Is there a complete gap above band 4 of an orthorhombic lattice with space group Pna2₁?

An atom in the infinite continuum has H = −∇² + V with

V = 2.5 cos x cos y − 2 sin y sin z − 1.5 sin y cos z − 4 sin x cos y sin z.

The coordinates are the phases bᵢ·r of the cell's reciprocal basis, so ∇² = ∂x² + 1.5∂y² + 2∂z², with energies in units of ħ²b₁²/2m. Reciprocal vectors G = (h, j, l) have integer entries, and |G|² = h² + 1.5j² + 2l². Bound Δ = min E₅(k) − max E₄(k), over the whole Brillouin zone of the primitive cell.

Bounds are rounded outwards (lower ones down, upper ones up), and squared distances are rounded up. Percentages and bounds on Δ come from the printed numbers, unless marked “before rounding” or “by slope”.

Term by term V ≥ −(2.5×1 + 2×1 + 1.5×1 + 4×1) = −10, and subdividing the cell proves V ≥ v = −5.18. Treated as separate oscillators (uncertified), the wells give Δ ≈ 2.9.

well at (in units of π) | per primitive cell | V | curvatures κ | quanta √(2κ) | lowest level
(0.68, 0.14, 0.45) | 4 | −5.17 | 4.14, 5.69, 10.1 | 2.88, 3.37, 4.49 | 0.20

Symmetry and time reversal leave 1/8 of the zone, a polyhedron with corners Γ = (0, 0, 0), X = (1/2, 0, 0), Y = (0, 1/2, 0), Z = (0, 0, 1/2), S = (1/2, 1/2, 0), U = (1/2, 0, 1/2), T = (0, 1/2, 1/2) and R = (1/2, 1/2, 1/2), where |k|² ≤ 9/8. Plane waves up to a cutoff give upper bounds. On the rest H(k) ≥ d(G) = (|G| − |k|max)² − 5.18. If every d exceeds 1.1, subtracting Σ V|G⟩⟨G|V/(d − 1.1) over them (Schur) gives a lower matrix, whose levels below 1.1 are lower bounds at every k. Where a coarse search puts the edges, the two matrices give:

G² up to | waves | least d | E₄ at X | E₅ at (1/4, 1/2, 1/4)
4.5 | 29 | (√5.5 − 1.06)² − 5.18 ≈ −3.5 | ≤ 0.166, no lower bound | ≤ 0.904, no lower bound
9 | 71 | (√9.5 − 1.06)² − 5.18 ≈ −1.1 | ≤ −0.176, no lower bound | ≤ 0.627, no lower bound
15.5 | 149 | (√16 − 1.06)² − 5.18 ≈ 3.5 | [−0.349, −0.318] | [0.482, 0.533]
23.5 | 273 | (√24 − 1.06)² − 5.18 ≈ 9.6 | [−0.3273, −0.3248] | [0.5181, 0.5206]
32.5 | 439 | (√33 − 1.06)² − 5.18 ≈ 16.8 | [−0.325890, −0.325819] | [0.51927, 0.51940]

With 439 waves, the symmetry points and corners (not all listed) show that Δ ≤ 0.556 + 0.326 = 0.882:

k | levels for V = 0 | lower bands, roughly | E₄ | E₅
Γ | 0, 1 (×2), 3/2 (×2) | −1.26, −0.80, −0.42 | [−0.383, −0.382] | [0.724, 0.725]
X | 1/4 (×2), 7/4 (×4) | −1.09, −1.09, −0.33 | [−0.326, −0.325] | [0.656, 0.657]
Y | 3/8 (×2), 11/8 (×4) | −1.07, −1.07, −0.34 | [−0.337, −0.336] | [0.559, 0.560]
Z | 1/2 (×2), 3/2 (×4) | −0.92, −0.92, −0.55 | [−0.549, −0.548] | [0.555, 0.556]
S | 5/8 (×4), 21/8 (×12) | −1.04, −1.04, −0.45 | [−0.455, −0.454] | [0.852, 0.853]

In between, use that H(k) − |k|² is affine in k. Cut the domain into six cells and freeze the four lowest states of each centre. Their top Ritz value is at least E₄ and convex in k, so the corners prove E₄ ≤ 0.264:

corners | top Ritz value there
Γ, Z, T, R | 0.216, −0.355, −0.346, −0.282
Γ, Z, U, R | 0.264, −0.329, −0.525, −0.292
Γ, Y, T, R | 0.130, −0.032, −0.310, −0.184
Γ, Y, S, R | 0.180, −0.139, −0.261, −0.055
Γ, X, U, R | 0.173, −0.027, −0.461, −0.224
Γ, X, S, R | 0.151, −0.104, −0.226, −0.073

For E₅, cut the domain afresh, and in each cell add to the lower matrix a large multiple of the projector on the centre's four lowest states. That has rank four, so the least eigenvalue μ is still at most E₅. For any point c, μ − |k − c|² is concave in k, so its least value at the corners bounds the whole cell. With rounded entries this gives E₅ ≥ −0.008:

corners | μ there | c | squared distance to c | least difference
Γ, Z, T, R | 0.419, 0.465, 0.506, 0.429 | (0.25, 0.25, 0.25) | 0.282, 0.282, 0.282, 0.282 | 0.137
Γ, Z, U, R | 0.394, 0.377, 0.774, 0.415 | (0.23, 0.23, 0.26) | 0.268, 0.248, 0.268, 0.298 | 0.117
Γ, Y, T, R | 0.415, 0.441, 0.467, 0.381 | (0.26, 0.26, 0.26) | 0.305, 0.290, 0.270, 0.260 | 0.110
Γ, Y, S, R | 0.330, 0.401, 0.734, 0.248 | (0.27, 0.27, 0.27) | 0.329, 0.299, 0.279, 0.239 | 0.001
Γ, X, U, R | 0.336, 0.509, 0.765, 0.357 | (0.25, 0.25, 0.25) | 0.282, 0.282, 0.282, 0.282 | 0.054
Γ, X, S, R | 0.304, 0.492, 0.713, 0.252 | (0.26, 0.26, 0.26) | 0.305, 0.295, 0.280, 0.260 | −0.008

Conversely, E₄ ≥ −0.3240 at (7/16, 0, 0) and E₅ ≤ 0.5126 at (3/8, 1/2, 5/16), both found by the bisection below, so Δ ≤ 0.8366. The slack is the distance to that, as a share of its size. Now bisect the worst cell repeatedly, each half keeping its parent's bound if that is better. Here the corner values and distances aren't rounded. For comparison, the last column uses only that √(E + 5.18) has slope at most 1 in k, with at least as many cells.

cells | max E₄ ≤ | min E₅ ≥ | Δ ≥ | slack | time | Δ ≥, by slope
6 + 6 | 0.264 | −0.004 | −0.268 | 132% | 3.0 s | −4.802
8 + 8 | 0.180 | 0.065 | −0.115 | 114% | 4.6 s | −4.572
40 + 40 | −0.152 | 0.409 | 0.561 | 33% | 29 s | −1.977
200 + 200 | −0.296 | 0.494 | 0.790 | 5.6% | 150 s | −0.869
800 + 800 | −0.3203 | 0.5119 | 0.8322 | 0.53% | 600 s | −0.233

So 0.8322 ≤ Δ ≤ 0.8366, and the gap is complete. Before rounding, the cutoff's uncertainty in the two levels behind the upper bound makes up 5.1% of this interval. The cells that could still hold the edges are too spread out to locate them. The symmetry points and corners alone overestimate Δ by at least 0.555 + 0.325 − 0.8366 = 0.0434. The oscillator estimate is about 3.5 times the gap.

The same proof at other depths gives:

V scaled by | max E₄ | min E₅ | Δ
0.25 | [1.482, 1.505] | [1.176, 1.184] | [−0.329, −0.298]
0.5 | [0.969, 0.985] | [1.084, 1.090] | [0.099, 0.121]
0.75 | [0.355, 0.381] | [0.849, 0.856] | [0.468, 0.501]
1 | [−0.3240, −0.3203] | [0.5119, 0.5126] | [0.8322, 0.8366]

The gap opens between 0.25 and 0.5 times this depth.